Is the ground state in a magnetic field rotationally symmetric?

(a) A particle in the plane has H = −∇² − BL + B²r²/4 + v, with L its angular momentum, B = 3 and v = r + 16/r². Let E(m) be its lowest energy with L = m. Without a field the ground state has m = 0. Prove or refute that it still has.
(b) As in (a), with B = 4.
(c) As in (a), with B = 6.

Bounds are rounded outwards (lower ones down, upper ones up). Differences and percentages come from the rounded numbers as printed.

(a) For ψ = rᵐe^(imθ)f(r) with m ≥ 0, f is a radial function in 2m + 2 dimensions with V = v + B²r²/4 − mB, and E(−m) = E(m) + 2mB.

For m = 5, V = 9r²/4 + r − 15 + 16/r². Take f = φ = r⁷ e^(−6r), so that f′/φ = 7/r − 6. Averaging over the normalized φ², ⟨rⁿ⁺¹⟩/⟨rⁿ⟩ = (n + 26)/12, so ⟨1/r²⟩ = 6/25, ⟨1/r⟩ = 12/25, ⟨r⟩ = 13/6 and ⟨r²⟩ = 39/8. Then
  kinetic = ⟨36 − 84/r + 49/r²⟩ = 36 − 1008/25 + 294/25 = 186/25
  potential = ⟨9r²/4 + r − 15 + 16/r²⟩ = 351/32 + 13/6 − 15 + 96/25 = 4741/2400
and E(5) ≤ 186/25 + 4741/2400 = 22597/2400 < 9.42.

For m = 0, V = 9r²/4 + r + 16/r². For real W(r), integrating ‖ψ′ + Wψ‖² by parts gives H = A†A + U, with A = d/dr + W and U = V + div W − W², where div W = W′ + W/r (it is enough to treat ψ that vanish near r = 0). As A†A ≥ 0, E(0) ≥ inf U, and a number lies under U if the difference can be written with no negative term. With W = ar, U = (9/4 − a²)r² + r + 2a + 16/r², and inf U is largest near a = 0.388. For W = r,
  div W = 2 and W² = r²
  U = 5r²/4 + r + 2 + 16/r²
  r²(U − 12) = 5r⁴/4 + r³ − 10r² + 16 = r(r − 2)²(5r/4 + 6) + 9(r − 4/3)² ≥ 0
so E(0) ≥ 12.

So the claim is false. Uncertified, the levels for m = 0 to 5 are 16.755, 14.147, 12.257, 10.933, 10.012 and 9.367. The proved E(0) − E(5) ≥ 12 − 9.42 = 2.58 is 35% of the numerical difference.

(b) For m = 5, V = 4r² + r − 20 + 16/r². Take f = φ = r⁷ e^(−7r), so that f′/φ = 7/r − 7. Averaging over the normalized φ², ⟨rⁿ⁺¹⟩/⟨rⁿ⟩ = (n + 26)/14, so ⟨1/r²⟩ = 49/150, ⟨1/r⟩ = 14/25, ⟨r⟩ = 13/7 and ⟨r²⟩ = 351/98. Then
  kinetic = ⟨49 − 98/r + 49/r²⟩ = 49 − 1372/25 + 2401/150 = 1519/150
  potential = ⟨4r² + r − 20 + 16/r²⟩ = 702/49 + 13/7 − 20 + 392/75 = 5183/3675
and E(5) ≤ 1519/150 + 5183/3675 = 84797/7350 < 11.54.

For m = 0, V = 4r² + r + 16/r². With W = ar, U = (4 − a²)r² + r + 2a + 16/r², and inf U is largest near a = 0.507. For W = r,
  div W = 2 and W² = r²
  U = 3r² + r + 2 + 16/r²
  r²(U − 52/3) = 3r⁴ + r³ − 46r²/3 + 16 = (r − 3/2)²(3r² + 10r + 5/3) + (25/4)(r − 7/5)² ≥ 0
so E(0) ≥ 52/3 > 17.33.

So the claim is false. Uncertified, the levels for m = 0 to 5 are 21.527, 18.040, 15.491, 13.682, 12.403 and 11.489. The proved E(0) − E(5) ≥ 17.33 − 11.54 = 5.79 is 58% of the numerical difference.

(c) For m = 5, V = 9r² + r − 30 + 16/r². Take f = φ = r⁸ e^(−9r), so that f′/φ = 8/r − 9. Averaging over the normalized φ², ⟨rⁿ⁺¹⟩/⟨rⁿ⟩ = (n + 28)/18, so ⟨1/r²⟩ = 6/13, ⟨1/r⟩ = 2/3, ⟨r⟩ = 14/9 and ⟨r²⟩ = 203/81. Then
  kinetic = ⟨81 − 144/r + 64/r²⟩ = 81 − 96 + 384/13 = 189/13
  potential = ⟨9r² + r − 30 + 16/r²⟩ = 203/9 + 14/9 − 30 + 96/13 = 175/117
and E(5) ≤ 189/13 + 175/117 = 1876/117 < 16.04.

For m = 0, V = 9r² + r + 16/r². With W = ar, U = (9 − a²)r² + r + 2a + 16/r², and inf U is largest near a = 0.745. For W = r,
  div W = 2 and W² = r²
  U = 8r² + r + 2 + 16/r²
  r²(U − 51/2) = 8r⁴ + r³ − 47r²/2 + 16 = (r − 7/6)²(8r² + 59r/3 + 23/2) + 7r/108 + 25/72 ≥ 0
so E(0) ≥ 51/2 = 25.5.

So the claim is false. Uncertified, the levels for m = 0 to 5 are 31.253, 26.007, 22.146, 19.378, 17.396 and 15.957. The proved E(0) − E(5) ≥ 25.5 − 16.04 = 9.46 is 62% of the numerical difference.